A moment bootstrap for the Kondo lattice model on the two-leg ladder at n = 5/8

Spin-½ electrons move on an infinite one-dimensional lattice with sites A and B in each cell. Each site i also has a localized spin ½, labelled i′. Each cell's bonds, with the far end's cell offset in brackets, are of two types:
  α (legs): A–A(1), B–B(1), with t = 1
  β (rungs): A–B, with t = 1.5
Each site has three bonds.

  H = −Σ_bonds t T_ij + Σ_sites J_K S_i·S_i′,

with T_ij = Σ_σ (c†_iσ c_jσ + h.c.), n_i = n_i↑ + n_i↓ and S_i the spin at i. Here J_K = −8. There are n = 5/8 electrons per site, or 5/4 per cell, and e is the ground-state energy per site. Which families of operators raise the lower bound on e most?

Bounds on e are rounded outwards (lower ones down, upper ones up). Gaps and percentages come from the rounded bounds.

For any operators O_a, the matrix ⟨O_a† O_b⟩ is positive semidefinite. The expectation values (moments) of a ground state averaged over the symmetries of H obey this. So the least energy of all symmetric moments that do, and that have the given density, is a lower bound, which a sum of squares certifies. Sites are named by position, so B1 is site B of cell 1. The equation of motion
  [c↑(A1), H] = −[c↑(A0) + c↑(A2)] − 1.5 c↑(B1) − 4(S(A1′)·σ c(A1))↑
suggests which O to try, with σ the Pauli matrices.

Positive density matrices on single bonds, kept throughout, give e ≥ −3.1368. At that optimum the amplitudes g = ⟨c†_i↑ c_j↑⟩ around the unprimed orbital of a site have Σg² = 3 × 0.2983² ≈ 0.267, above Pauli's limit ⟨n↑⟩(1 − ⟨n↑⟩) = 0.313 × 0.687 ≈ 0.215. Operators are taken from windows: those of radius 0 to 3, counted in bonds, around the site A0 hold 1, 4, 8 and 12 sites. Taking as O every c_i and c†_i in the largest window gives −2.7421. That optimum has Σg² = 2 × 0.211² + 0.219² ≈ 0.137. The orbital is empty, spin up, spin down or doubly occupied with probabilities 0.3777, 0.3098, 0.3098 and 0.0027, for which Cauchy–Schwarz allows 0.3098(√0.3777 + √0.0027)² ≈ 0.138. Adding b_iσ = (2n_i,−σ − 1)c_iσ and S_i′ c_i gives −2.4555. With windows of radius 0, 1, 2 and 3 this bound is −3.1368, −2.6591, −2.4675 and −2.4555.

Upper bounds come from trial states. Uncorrelated sites, filled at random so as to minimize just the on-site terms, have energy −1.25. A Fermi sea among frozen local spins in a quadrupled cell (a net spin of 0.19 per site, densities that differ by up to 0.39 on equivalent sites) gives e ≤ −2.1672. Matrix-product states of bond dimension 16, 40 and 100 give e ≤ −2.2341, −2.2793 and −2.2860. A gap is the distance from a lower bound to −2.2860, relative to the energy −1.25 + 2.2860 = 1.0360 gained over the uncorrelated sites.

Each round now tries every remaining family and keeps the best. One-site operators fill the window of radius 2, and the others that of radius 1, which has 3 bonds. Here a pair i, j is a bond; a triple i, j, k is any three connected sites; l is two bonds from i; ñ_i = n_i − 1. Adjoints and all spin components are included, and an index may be primed. A ground state also has ⟨[H, O]⟩ = 0, which is tried for number-conserving O of low degree whose equation needs no new moments. Each entry is the rise of the rounded lower bound, in percent of the distance 0.1695 from −2.4555 to the upper bound, and 0 stands for anything under 0.05.
family | new moments at first | round 1 | round 2 | round 3 | round 4 | round 5 | round 6
{n_i, n_i², S_i S_i′, S_i, c†_i c_j} | 108 | 0 | 0 | 0 | 0.1 | 0.2 | 0.4
{c_i c_i, c_i c_j} | 16 | 0 | 0 | 0 | 0 | 0 | 0
ñ_i c_j | 62 | 3.2 | 1.9 | 1.9 | 0.8 | 0.5 | 1.2
S_i c_j | 178 | 25.8 | kept | kept | kept | kept | kept
c†_i c_j c_j | 61 | 3.1 | 2.3 | 1.5 | 0.8 | 1.1 | 0.9
S_i S_j | 32 | 0 | 0 | 0 | 0 | 0 | 0
ñ_i ñ_j | 4 | 0 | 0 | 0 | 0 | 0 | 0
S_i b_j | 178 | 5.5 | 3.7 | 3.1 | kept | kept | kept
ñ_i b_j | 62 | 1.5 | 0.1 | 0.2 | 0.4 | 0.2 | 0.4
c†_i c_j c_k | 356 | 0 | 0.5 | 0.5 | 0.3 | 1.2 | kept
S_i c_l | 200 | 17.3 | 6.3 | kept | kept | kept | kept
⟨[H, O]⟩ = 0 | 0 | no equations | 1.5 | 2.1 | 1.4 | kept | kept
Once S_i c_j is in, the gain from ⟨[H, O]⟩ = 0 grows from 0% to 1.5%. Once ⟨[H, O]⟩ = 0 is in, the gain from c†_i c_j c_k grows from 0.3% to 1.2%.

In the ladder each row adds to those above it. The last columns are some uncertified means at one optimum. Sums and limits use their unrounded values.
added | moments | largest matrix | seconds for this solve alone | lower bound | gap | S_i·S_i′ | T_ij on α | T_ij on β | Σg² | its Cauchy–Schwarz limit
bonds only | 69 | 10 | <0.1 | −3.1368 | 82% | 0.131 | 1.193 | 1.193 | 0.267 | 0.198
c_i | 79 | 12 | <0.1 | −2.7421 | 44% | 0.155 | 0.845 | 0.877 | 0.137 | 0.138
{b_i, S_i′ c_i} | 139 | 36 | <0.1 | −2.4555 | 16% | 0.140 | 0.637 | 0.929 | 0.105 | 0.187
S_i c_j | 317 | 48 | 0.2 | −2.4117 | 12% | 0.137 | 0.607 | 0.944 | 0.102 | 0.192
S_i c_l | 526 | 60 | 0.5 | −2.4010 | 11% | 0.137 | 0.619 | 0.913 | 0.100 | 0.192
S_i b_j | 776 | 72 | 0.8 | −2.3957 | 11% | 0.136 | 0.623 | 0.910 | 0.100 | 0.193
⟨[H, O]⟩ = 0 | 776 | 72 | 0.7 | −2.3933 | 10% | 0.134 | 0.626 | 0.926 | 0.103 | 0.195
c†_i c_j c_k | 1186 | 90 | 3 | −2.3912 | 10% | 0.135 | 0.624 | 0.919 | 0.102 | 0.193
ñ_i c_j | 1231 | 96 | 3 | −2.3892 | 10% | 0.135 | 0.621 | 0.915 | 0.101 | 0.192
all the others at once | 1559 | 108 | 4 | −2.3875 | 9.8% | 0.135 | 0.620 | 0.916 | 0.100 | 0.192

From the bound −2.3892 after round 6, leaving out c_i costs 0.2278; {b_i, S_i′ c_i} costs 0.2066; S_i c_j costs 0.0298; S_i c_l costs 0.0112; ⟨[H, O]⟩ = 0 costs 0.0035; c†_i c_j c_k costs 0.0032; S_i b_j costs 0.0028; ñ_i c_j costs 0.0020.

The gap 0.1015 of the best bound splits among the terms of H by the difference of their uncertified means:
term | coefficient per site | mean in the bound | in the best trial state | part of the gap
S_i·S_i′ | −8 | 0.13509 | 0.13116 | 0.0314
T_ij on α bonds | −1 | 0.62004 | 0.50530 | 0.1147
T_ij on β bonds | −0.75 | 0.91551 | 0.97531 | −0.0449
These approximate parts add up to 0.1012.

Result: −2.3875 ≤ e ≤ −2.2860, a gap of 9.8%. The best mean-field energy found, −2.1672, is too high by 0.1188 to 0.2203.